Forces and potentials from energy bounds for ¹Σ⁺, ³Σ⁺ and ³Π in BHe₂⁷⁺ (line, R = 0.5 bohr)

Two electrons move in the continuum around fixed nuclei: B, He(1) and He(2) lie on a line in that order, with spacing R, where R = 0.5. In atomic units Ĥ = h₁ + h₂ + 1/r₁₂, with h = −∇²/2 − 5/r_B − 2/r_He(1) − 2/r_He(2). Energies omit the nuclear repulsion, 4/0.5 + 10/0.5 + 10/1 = 38. The point group is C∞v, of whose rotations about the z axis only multiples of 45° are used to sort the states. In each of the sectors ¹Σ⁺ (totally symmetric), ³Σ⁺ and ³Π (transforming like x), the levels are E₀ ≤ E₁ ≤ …, with each multiplet counted once. What does an enclosure of E₀ prove about the exact state?

Bounds are rounded outwards (lower ones and ρ down, upper ones up), and the factor 2λ + 2c − s is rounded up. Relative widths come from the printed numbers.

Certified lower bounds on the levels of h include −18.783 (1σ), −11.190 (2σ), −7.522 (1π), −6.537 (3σ), −5.676 (4σ), −4.565 (2π) and −3.699 (3π). Their sums bound the levels of Ĥ, as the repulsion is positive. Bazley's projection, 1/r₁₂ ≥ (Q r₁₂ Q)⁻¹ with Q spanned by the pairs of 37 orbitals, restores part of it:

sector | some low configurations without repulsion | Bazley's E₀ ≥ | Bazley's E₁ ≥
¹Σ⁺ | (1σ)² −37.566, 1σ 2σ −29.973, 1σ 3σ −25.320 | −34.913 | −28.282
³Σ⁺ | 1σ 2σ −29.973, 1σ 3σ −25.320, 1σ 4σ −24.459 | −28.654 | −24.213
³Π | 1σ 1π −26.305, 1σ 2π −23.348, 1σ 3π −22.482 | −25.024 | −22.471

A normalized ψ of K correlated Gaussians has λ = ⟨Ĥ⟩ and r = (Ĥ − λ)ψ. Even with half its kinetic energy, h is certified to stay above −33. So with T the electrons' kinetic energy and any s > 0, Ĥ + c ≥ (T + s)/2 for c = 66 + s/2. Given ρ ≤ E₁ and μ ≥ ⟨r|(Ĥ + c)⁻¹|r⟩, the weighted Temple inequality bounds λ − E₀ by ε = μ(ρ + c)/(ρ − λ). Where Bazley's bound on E₀ is closer, ε is the distance to that. The part χ of ψ orthogonal to the exact state lies above ρ and has ⟨χ|Ĥ − E₀|χ⟩ ≤ ε, so ‖χ‖² ≤ b = ε/(ρ − λ) and ⟨χ|T|χ⟩ ≤ τ = 2ε + (2λ + 2c − s)b. By hydrogen's inequality ⟨χ|1/r|χ⟩ ≤ ‖χ‖‖∇χ‖, its 1/r₁₂ is at most √(bτ), and its Σ1/r over both electrons twice that. For an operator A ≥ 0, √⟨A⟩ obeys the triangle inequality, so the exact mean lies between the two values (√⟨ψ|A|ψ⟩ ± √⟨χ|A|χ⟩)², once the larger is divided by 1 − b. Each step is rounded outwards, with μ covering the rounding of λ, and each ± has one more unit in its last digit for the rounding of the root before it.

¹Σ⁺ has ρ = −28.282, s = 20 and c = 76. Some smaller bases give:

K | λ | μ | ε | b | τ | √(T in ψ) ± √τ | exact T
32 | −34.6546 | 0.00513 | 0.0385 | 0.00605 | 0.457 | 4.675 ± 0.678 | [15, 29]
64 | −34.65638 | 0.000571 | 0.00428 | 0.000672 | 0.0507 | 4.675 ± 0.227 | [19.7, 24.1]
128 | −34.656576 | 3.76×10⁻⁵ | 0.000282 | 4.43×10⁻⁵ | 0.00335 | 4.6752 ± 0.0580 | [21.3, 22.5]

At K = 256 (66 s), λ = −34.6565881 and μ = 4.46×10⁻⁶. Rounding up, ε = 0.0000334, b = 0.0000334/6.3745881 = 5.24×10⁻⁶, τ = 2·0.0000334 + 62.69·5.24×10⁻⁶ = 0.000396 and √(bτ) = 4.56×10⁻⁵.

A | mean in ψ | its root ± √(bound in χ) | exact mean | relative width
T | 21.85732 | 4.6752 ± 0.0200 | [21.67, 22.05] | 1.7%
1/r₁₂ | 2.754405 | 1.65964 ± 0.00677 | [2.731, 2.777] | 1.7%
Σ1/r_B | 9.070998 | 3.01181 ± 0.00956 | [9.01, 9.13] | 1.3%
Σ1/r_He(1) | 4.674956 | 2.16216 ± 0.00956 | [4.633, 4.717] | 1.8%
Σ1/r_He(2) | 2.281704 | 1.51053 ± 0.00956 | [2.252, 2.311] | 2.6%

³Σ⁺ has ρ = −24.213, s = 20 and c = 76. Some smaller bases give:

K | λ | μ | ε | b | τ | √(T in ψ) ± √τ | exact T
32 | −28.615 | 0.0122 | 0.039 | 0.00886 | 0.741 | 4.446 ± 0.862 | [12, 29]
64 | −28.6201 | 0.00147 | 0.0173 | 0.00393 | 0.329 | 4.446 ± 0.575 | [14, 26]
128 | −28.62072 | 0.000122 | 0.00144 | 0.000327 | 0.0274 | 4.446 ± 0.167 | [18.3, 21.3]

At K = 256 (58 s), λ = −28.620764 and μ = 1.58×10⁻⁵. Rounding up, ε = 0.000186, b = 0.000186/4.407764 = 4.22×10⁻⁵, τ = 2·0.000186 + 74.76·4.22×10⁻⁵ = 0.00353 and √(bτ) = 0.000386.

A | mean in ψ | its root ± √(bound in χ) | exact mean | relative width
T | 19.76872 | 4.4462 ± 0.0596 | [19.2, 20.4] | 6.1%
1/r₁₂ | 1.31489 | 1.1467 ± 0.0198 | [1.269, 1.361] | 7.0%
Σ1/r_B | 6.60435 | 2.5699 ± 0.0279 | [6.46, 6.75] | 4.4%
Σ1/r_He(1) | 4.81890 | 2.1952 ± 0.0279 | [4.69, 4.95] | 5.4%
Σ1/r_He(2) | 3.52242 | 1.8768 ± 0.0279 | [3.41, 3.63] | 6.2%

³Π has ρ = −22.471, s = 20 and c = 76 (its Gaussians also reach ³Φ, which Bazley's bound puts above −20.738). Some smaller bases give:

K | λ | μ | ε | b | τ | √(T in ψ) ± √τ | exact T
32 | −24.990 | 0.00476 | 0.034 | 0.0135 | 1.18 | 4.07 ± 1.10 | [8, 28]
64 | −24.9924 | 0.000750 | 0.0160 | 0.00635 | 0.553 | 4.070 ± 0.745 | [11, 24]
128 | −24.99275 | 0.000155 | 0.00330 | 0.00131 | 0.115 | 4.070 ± 0.341 | [13.9, 19.5]

At K = 256 (91 s), λ = −24.992804 and μ = 3.67×10⁻⁵. Rounding up, ε = 0.000780, b = 0.000780/2.521804 = 0.000310, τ = 2·0.000780 + 82.02·0.000310 = 0.0270 and √(bτ) = 0.00290.

A | mean in ψ | its root ± √(bound in χ) | exact mean | relative width
T | 16.5614 | 4.070 ± 0.166 | [15.2, 18.0] | 17%
1/r₁₂ | 1.26230 | 1.1235 ± 0.0540 | [1.14, 1.39] | 20%
Σ1/r_B | 6.21659 | 2.4933 ± 0.0763 | [5.84, 6.61] | 12%
Σ1/r_He(1) | 3.70082 | 1.9238 ± 0.0763 | [3.41, 4.01] | 16%
Σ1/r_He(2) | 2.16597 | 1.4717 ± 0.0763 | [1.94, 2.40] | 21%

The total energy E is E₀ ∈ [λ − ε, λ] plus the centres' own 38. The virial theorem gives the force on a uniform stretch, −R dE/dR = E + ⟨T⟩:

state | E | E + ⟨T⟩ | dE/dR | the frame tends to
¹Σ⁺ | [3.3433, 3.3435] | [25.0133, 25.3935] | [−50.79, −50.02] | expand
³Σ⁺ | [9.3790, 9.3793] | [28.5790, 29.7793] | [−59.6, −57.1] | expand
³Π | [13.0064, 13.0072] | [28.2064, 31.0072] | [−62.1, −56.4] | expand

The exact means are ordered (with overlapping ones in braces) as follows.
T: ³Π < ³Σ⁺ < ¹Σ⁺
1/r₁₂: {³Π, ³Σ⁺} < ¹Σ⁺
Σ1/r_B: {³Π, ³Σ⁺} < ¹Σ⁺
Σ1/r_He(1): ³Π < {¹Σ⁺, ³Σ⁺}
Σ1/r_He(2): {³Π, ¹Σ⁺} < ³Σ⁺